Exactly solvable pieces for the spin-1/2 Heisenberg model on a five-coordinated tetragonal net, J = (1/4, 1/4, 1)

Spins 1/2 sit on an infinite five-coordinated tetragonal net. Its 3D cell has eight sites (A1 to A8), and A5(0,−1,0) is A5 shifted by (0,−1,0) cells. Each cell's 20 bonds form three symmetry classes:
class 1, J₁ = 1/4: A1–A8, A2–A3, A4–A5, A6–A7 (making dimers)
class 2, J₂ = 1/4: A1–A2, A1–A6, A2–A4, A3–A5(0,−1,0), A3–A8(−1,0,0), A4–A6(0,0,−1), A5–A7(−1,0,0), A7–A8(0,1,1) (making chains)
class 3, J₃ = 1: A1–A1(0,0,1), A2–A2(0,0,1), A3–A3(0,0,1), A4–A4(0,0,1), A5–A5(0,0,1), A6–A6(0,0,1), A7–A7(0,0,1), A8–A8(0,0,1) (making chains)
H = Σ J Sᵢ·Sⱼ counts each bond once, with ħ = 1. Bound the ground-state energy per site, e.

Decimal bounds are rounded outwards (lower ones down, upper ones up). Gaps and percentages come from the printed numbers.

Let cₖ be the mean of ⟨S·S⟩ over class k. The classes have 1/2, 1 and 1 bonds per site, so e = (1/8)c₁ + (1/4)c₂ + c₃. An operator inequality on a small piece, averaged over its symmetry copies, constrains c₁, c₂ and c₃ in any state. Minimizing e under such constraints gives a lower bound. A piece's sites are numbered as listed, and a sum of spins shares its letter with its quantum number.

Single bonds allow −3/4 ≤ c₁, c₂, c₃ ≤ 1/4, so e ≥ −33/32, with the optimum c = (−3/4, −3/4, −3/4).

Stars.
(a) On the two-arm star {A1, A1(0,0,1), A1(0,0,−1)}, K = S₂+S₃ and T = S₁+K give S₁·K = (1/2)T(T+1) − (1/2)K(K+1) − 3/8, with minimum −1 at (K, T) = (1, 1/2) (next 0 at (0, 1/2), then 1/2 at (1, 3/2)). Its two bonds of class 3 give 2c₃ ≥ −1, which the last optimum's −3/2 violates.
(b) On the three-arm star {A1, A8, A1(0,0,1), A1(0,0,−1)}, K = S₂+S₃+S₄ and T = S₁+K give S₁·K = (1/2)T(T+1) − (1/2)K(K+1) − 3/8, with minimum −5/4 at (K, T) = (3/2, 1) (next −3/4 at (1/2, 0), then 1/4 at (1/2, 1)). Its bonds 1–2 (class 1) and 1–3, 1–4 (class 3) give c₁ + 2c₃ ≥ −5/4, which the last optimum's −9/4 violates.
(c) The three-arm star {A1, A2, A1(0,0,1), A1(0,0,−1)} has the levels of (b). Its bonds 1–2 (class 2) and 1–3, 1–4 (class 3) give c₂ + 2c₃ ≥ −5/4, which the last optimum's −9/4 violates.
By (a), (b) and (c), e = (1/8)(2c₃) + (1/8)(c₁ + 2c₃) + (1/4)(c₂ + 2c₃) ≥ −1/8 − 5/32 − 5/16 = −19/32, now at c = (−1/4, −1/4, −1/2).

Complete multipartite pieces.
(d) On the square {A1, A2(0,0,1), A2, A1(0,0,1)} (opposite corners first), K = S₁+S₂, L = S₃+S₄ and T = K+L give K·L = (1/2)T(T+1) − (1/2)L(L+1) − (1/2)K(K+1), with minimum −2 at (K, L, T) = (1, 1, 0) (next −1 at (1, 1, 1)). Its bonds 1–3, 2–4 (class 2) and 1–4, 2–3 (class 3) give 2c₂ + 2c₃ ≥ −2, which the last optimum's −3/2 satisfies.
They gain nothing, as c = (−1/4, −1/4, −1/2) still satisfies both inequalities kept for these pieces. The other is 2c₁ + 2c₃ ≥ −2, from equal weights on the square {A1, A8(0,0,1), A8, A1(0,0,1)} (opposite corners first).

Trial states give upper bounds.
Point the spins in a plane, with A1 at 0°, A2 at 135°, A3 at 315°, A4 at 270°, A5 at 90°, A6 at 225°, A7 at 45°, A8 at 180°, and turn them by 90°, 270° and 180° per cell along the three axes. Then c₁ = (1/4)cos 180°, c₂ = (1/4)cos 135° and c₃ = (1/4)cos 180°, so e ≤ −0.3254.
Put A2, A5, A7 and A8 down and A1, A3, A4 and A6 up, reversing with each step along the third axis. Then 4 of 4, 6 of 8 and 8 of 8 bonds are antiparallel, so c = (−1/4, −1/8, −1/4) and e ≤ −5/16 = −0.3125.
On each antiparallel bond of class 3, with i up and j down, now apply exp(−2iθ SˣᵢSʸⱼ), and write s = sin θ, u = cos θ. These gates commute, and a partner of spin S shortens a site's mean spin by u^(2S). Summing 2S over a site's partners gives m = 2. With g = uᵐ⁻¹, a gated bond's ⟨S·S⟩ is multiplied by gᵢgⱼ + s(gᵢ + gⱼ), and any other's by u^(2S) for each partner that its ends don't share:
  c₁ = −(1/4)u⁴
  c₂ = −(1/8)u⁴
  c₃ = −(1/4)u² − (1/2)su
At s = 0.46, c ≈ (−0.1554, −0.0777, −0.4013) and e ≤ −0.4401.

Each row keeps the pieces above it, except in the last column. Gaps run from the exact fractions above to the −0.4401 of the gated state, relative to its magnitude.
pieces added | inequalities kept for these pieces (the strongest for each left side) | e ≥ | gap | e ≥ from these and single bonds
single bonds | 6 | −1.0313 | 134% | −1.0313
stars | 13 | −0.5938 | 35% | −0.5938
complete multipartite pieces | 2 | −0.5938 | 35% | −0.8438
The last column also rests on:
  for complete multipartite pieces, e = (5/8)c₃ + (1/8)(2c₂ + 2c₃) + (1/16)(2c₁ + 2c₃) ≥ −15/32 − 1/4 − 1/8 = −27/32
Of the inequalities kept in all rows together, ten aren't printed above, as no bound in the table needs them.

So −0.5938 ≤ e ≤ −0.4401. The gated state leaves slack 0.1974 in (a), 0.2920 in (b) and 0.3697 in (c). Multiplied by 1/8, 1/8 and 1/4, that is 16%, 24% and 60% of the gap of 0.1537. With e ≤ −0.4401, single bonds and the lettered inequalities force −0.500 ≤ c₃ ≤ −0.158.

Varying J₁ alone also uses:
  c₁ + c₂ + 2c₃ ≥ −3/2, from equal weights on the four-arm star {A1, A2, A8, A1(0,0,1), A1(0,0,−1)}
The bound is then a broken line:
J₁ | optimal c | e ≥
0 to 1 | (−1/4, −1/4, −1/2) | −9/16 − (1/8)J₁
1 to 2 | (−3/4, −1/4, −1/4) | −5/16 − (3/8)J₁